Lowest level of a decomino with free and hard walls

A · · ·
B · C ·
D E F G
H I J ·

In the union of these 10 unit squares, a particle has the energy ∫|∇ψ|² + ∮αψ², so that ∂ψ/∂n + αψ = 0 on the boundary. Here α = ∞ (hard, ψ = 0) along the bottom of HIJ, the top of A and the bottom of G; and α = 0 (free, or Neumann) on every other wall. Bound the lowest eigenvalue λ, in the continuum. How does λ respond to a change of one wall?

Bounds are rounded outwards (lower ones down, upper ones up). Gaps come from the printed bounds.

Along a straight run of squares, the energy per unit probability is at least the lowest level of an interval with the same length and end coefficients.

direction | runs | length | α at the ends | level ≥
along x | A, B, C | 1 | 0, 0 | 0
along x | DEFG | 4 | 0, 0 | 0
along x | HIJ | 3 | 0, 0 | 0
along y | ABDH | 4 | ∞, ∞ | 0.616
along y | CFJ | 3 | 0, ∞ | 0.274
along y | EI | 2 | 0, ∞ | 0.616
along y | G | 1 | 0, ∞ | 2.467

No square's two runs are cheaper than C's, so slicing gives λ ≥ 0.274.

From above, try a piecewise bilinear ψ with these corner values:

 0  0  ·  ·  ·
12 12 19 20  ·
16 16 15 12  4
11 11  9  0  0
 0  0  0  0  ·

Summed over A to J, ∫|∇ψ|² = (864 + 96 + 238 + 150 + 196 + 738 + 544 + 726 + 610 + 324)/6 = 2243/3 and ∫ψ² = (1728 + 7104 + 9916 + 6636 + 5950 + 3276 + 832 + 1452 + 1204 + 324)/36 = 19211/18. So λ ≤ 13458/19211 ≤ 0.7006.

Hersch's method gives each shared edge its own number p, and adds p∫ψ² over that edge to the energy on one side and −p∫ψ² on the other, which changes nothing in total. Each square then separates into intervals with these Robin coefficients at their ends (α at walls), and λ is at least the lowest square's level. The table gives each interval's two coefficients and its ground state, with rounded constants and coordinates measured within the square, and adds up the exact levels, each rounded down.

square | x ends: ground state | y ends: ground state | level ≥
A | (0, 0): 1 | (−0.8, ∞): sin(0.759(1−y)) | 0.576
B | (0, 0): 1 | (−0.04, 0.8): cos(0.759y + 0.053) | 0.576
C | (0, 0): 1 | (0.71, 0): cos(0.755(1−y)) | 0.569
D | (0, −0.08): cosh(0.287x) | (0.77, 0.04): cos(0.810y − 0.76) | −0.083 + 0.655 = 0.572
E | (0.08, −0.17): cosh(0.327x + 0.25) | (0.89, 0): cos(0.824(1−y)) | −0.107 + 0.678 = 0.571
F | (0.17, 1.21): cos(1.03x − 0.16) | (0.73, −0.71): sinh(0.704y + 2.0) | 1.059 − 0.496 = 0.563
G | (−1.21, 0): cosh(1.38(1−x)) | (∞, 0): sin(πy/2) | −1.892 + 2.467 = 0.575
H | (0, −0.08): cosh(0.287x) | (∞, −0.77): sin(0.812y) | −0.083 + 0.659 = 0.576
I | (0.08, 0.18): cos(0.502x − 0.16) | (∞, −0.89): sin(0.568y) | 0.252 + 0.322 = 0.574
J | (−0.18, 0): cosh(0.437(1−x)) | (∞, −0.73): sin(0.876y) | −0.192 + 0.767 = 0.575

Hence λ ≥ 0.563, set by F. Subdividing tightens this. Each row below uses the optimal p on its grid for the lower bound, and Rayleigh–Ritz with piecewise biquadratic functions for the upper one. Graded parts grow as 1:3:5:… from both ends.

parts per side | numbers p | functions | lower | upper | gap/upper | time
1 | 11 | 46 | 0.571 | 0.631 | 9.5% | 8 ms
2 equal | 62 | 174 | 0.580 | 0.621 | 6.6% | 20 ms
4 graded | 284 | 670 | 0.595 | 0.614 | 3.1% | 40 ms
8 graded | 1208 | 2622 | 0.6031 | 0.6102 | 1.2% | 0.1 s
16 graded | 4976 | 10366 | 0.6062 | 0.6092 | 0.49% | 0.6 s

With a single wall changed, the same two methods give these enclosures of λ, for seven of the twelve walls.

wall | α | lower | upper
bottom of G | ∞ → 0 | 0.3233 | 0.3237
top of A | ∞ → 0 | 0.2368 | 0.2373
bottom of HIJ | ∞ → 0 | 0.2006 | 0.2068
right of C | 0 → ∞ | 0.7822 | 0.7841
top of E | 0 → ∞ | 1.026 | 1.067
left of C | 0 → ∞ | 0.8131 | 0.8190
top of C | 0 → ∞ | 0.7712 | 0.7728